The equation of state of the ionic Hubbard model on the dimerized chain

Spin-½ electrons move on an infinite one-dimensional lattice with sites A and B in each cell. Each cell's bonds, with the far end's cell offset in brackets, are of two types:
  α (strong): A–B, with t = 1
  β (weak): B–A(1), with t = 0.3
Each site has two bonds.

  H = −Σ_bonds t T_ij + Σ_sites [U d_i + ε n_i],

with T_ij = Σ_σ (c†_iσ c_jσ + h.c.), n_i = n_i↑ + n_i↓ and d_i = n_i↑ n_i↓. Here U = 12; ε = 0.5 on A; ε = −0.5 on B. Let e(n) be the ground-state energy per site at n electrons per site. What do bounds on it prove about the chemical potential, the charge gap at n = 1/2 and phase separation?

Bounds are rounded outwards (lower ones down, upper ones up), and the lines' intercepts down. Percentages come from the printed numbers.

Lower bounds come from Anderson's argument. In a symmetry-averaged state equivalent terms have equal means, so one cell of H − μ Σ n_i has the same mean as any cluster operator h with the same total coefficient for each type of term. That mean is at least the lowest level of h over all particle numbers. The coefficients are optimized on the sites A0 B0 A1 B1, and then on A0 B0 A1 B1 A2 B2 A3, there with T_ij and S_i·S_j allowed on further pairs (S_i the spin at i), in 5 s a point. Sites are named by position, so B1 is site B of cell 1. Upper bounds are from matrix-product states of bond dimension up to 56. The gap between the two is given relative to the energy that the upper bound gains over uncorrelated sites, filled at random so as to minimize just the on-site terms.

At n = 1/2, with sites numbered from 1 as listed, the coefficients on four sites, at μ = 0, round to
  h = −0.46 T_12 − 0.54 T_34 − 0.3 T_23 + 2.74 d_1 + 9.26 d_3 + 9.05 d_2 + 2.95 d_4 + 0.01 n_1 + 0.49 n_3 − 0.42 n_2 − 0.08 n_4.
With 0, 1, 2, … electrons the lowest levels are about 0.00, −0.79, −1.179, −1.06, −0.47, 2.42, 5.50, 14.13, 24.00. The proved minimum gives e ≥ −1.1787/2 ≥ −0.5894.

The table's other lower bounds, including all those on 7 sites, come from separate certificates that are not shown. Unless stated otherwise, what follows uses the better lower bound in each row. Each certificate holds at every density, as a line of slope μ below e(n).
n | lower bound, 4 sites | lower bound, 7 sites | upper bound | uncorrelated sites | gap | the better bound's line
1/4 | −0.3483 | −0.3331 | −0.3283 | −0.1250 | 2.4% | −0.0336 − 1.198n
1/2 | −0.5894 | −0.5770 | −0.5760 | −0.2500 | 0.31% | −0.505 − 0.144n
3/4 | −0.4390 | −0.4188 | −0.4117 | −0.1250 | 2.5% | −1.0781 + 0.879n
1 | −0.1681 | −0.1673 | −0.1672 | 0 | 0.060% | −5.9663 + 5.799n
5/4 | 2.5610 | 2.5812 | 2.5883 | 2.8750 | 2.5% | −11.3263 + 11.126n
3/2 | 5.4106 | 5.4230 | 5.4240 | 5.7500 | 0.31% | −12.9715 + 12.263n
7/4 | 8.6517 | 8.6669 | 8.6717 | 8.8750 | 2.4% | −14.4524 + 13.211n
Exactly, e(0) = 0 and e(2) = 12.

Since e is convex, its slopes on either side of n lie between those of any chords to a lower and a higher density. The best chords give:
  n = 1/4: μ ≥ (−0.3331 − 0)/0.25 ≥ −1.34 and μ ≤ (−0.5760 + 0.3331)/0.25 ≤ −0.97
  n = 1/2: μ ≥ (−0.5770 + 0.3283)/0.25 ≥ −1.00 and μ ≤ (−0.4117 + 0.5770)/0.25 ≤ 0.67
  n = 3/4: μ ≥ (−0.4188 + 0.5760)/0.25 ≥ 0.62 and μ ≤ (−0.1672 + 0.4188)/0.25 ≤ 1.01
  n = 1: μ ≥ (−0.1673 + 0.4117)/0.25 ≥ 0.97 and μ ≤ (2.5883 + 0.1673)/0.25 ≤ 11.03
  n = 5/4: μ ≥ (2.5812 + 0.1672)/0.25 ≥ 10.99 and μ ≤ (5.4240 − 2.5812)/0.25 ≤ 11.38
  n = 3/2: μ ≥ (5.4230 − 2.5883)/0.25 ≥ 11.33 and μ ≤ (8.6717 − 5.4230)/0.25 ≤ 13.00
  n = 7/4: μ ≥ (8.6669 − 5.4240)/0.25 ≥ 12.97 and μ ≤ (12 − 8.6669)/0.25 ≤ 13.34
The charge gap at n = 1/2, the jump of the slope, is at most 0.67 + 1.00 = 1.67. Chords cannot show that it is positive.

If two densities coexist, e is linear between them. That rules out these pairs, and any that enclose them:
  0 and 1/2: mixed with weights 1/2 and 1/2, they have energy at least −0.2885, but e(1/4) ≤ −0.3283;
  1/4 and 3/4: mixed with weights 1/2 and 1/2, they have energy at least −0.3760, but e(1/2) ≤ −0.5760;
  1/2 and 1: mixed with weights 1/2 and 1/2, they have energy at least −0.3722, but e(3/4) ≤ −0.4117;
  3/4 and 5/4: mixed with weights 1/2 and 1/2, they have energy at least 1.0812, but e(1) ≤ −0.1672;
  1 and 3/2: mixed with weights 1/2 and 1/2, they have energy at least 2.6278, but e(5/4) ≤ 2.5883;
  5/4 and 7/4: mixed with weights 1/2 and 1/2, they have energy at least 5.6240, but e(3/2) ≤ 5.4240;
  3/2 and 2: mixed with weights 1/2 and 1/2, they have energy at least 8.7115, but e(7/4) ≤ 8.6717.

At a given μ the density minimizes e − μn. A line a + sn and a trial value Φ of e − μn then require a + (s − μ)n ≤ Φ.
  At μ = 1.5 the state with n = 1 reaches −1.6672, so n ≥ (−1.6672 + 1.0781)/(0.879 − 1.5) ≥ 0.94 and n ≤ (−1.6672 + 5.9663)/(5.799 − 1.5) ≤ 1.01.
  At μ = 4.5 the state with n = 1 reaches −4.6672, so n ≥ (−4.6672 + 1.0781)/(0.879 − 4.5) ≥ 0.99 and n ≤ (−4.6672 + 5.9663)/(5.799 − 4.5) ≤ 1.01.
  At μ = 7.5 the state with n = 1 reaches −7.6672, so n ≥ (−7.6672 + 5.9663)/(5.799 − 7.5) ≥ 0.99 and n ≤ (−7.6672 + 11.3263)/(11.126 − 7.5) ≤ 1.01.
  At μ = 10.5 the state with n = 1 reaches −10.6672, so n ≥ (−10.6672 + 5.9663)/(5.799 − 10.5) ≥ 0.99 and n ≤ (−10.6672 + 11.3263)/(11.126 − 10.5) ≤ 1.06.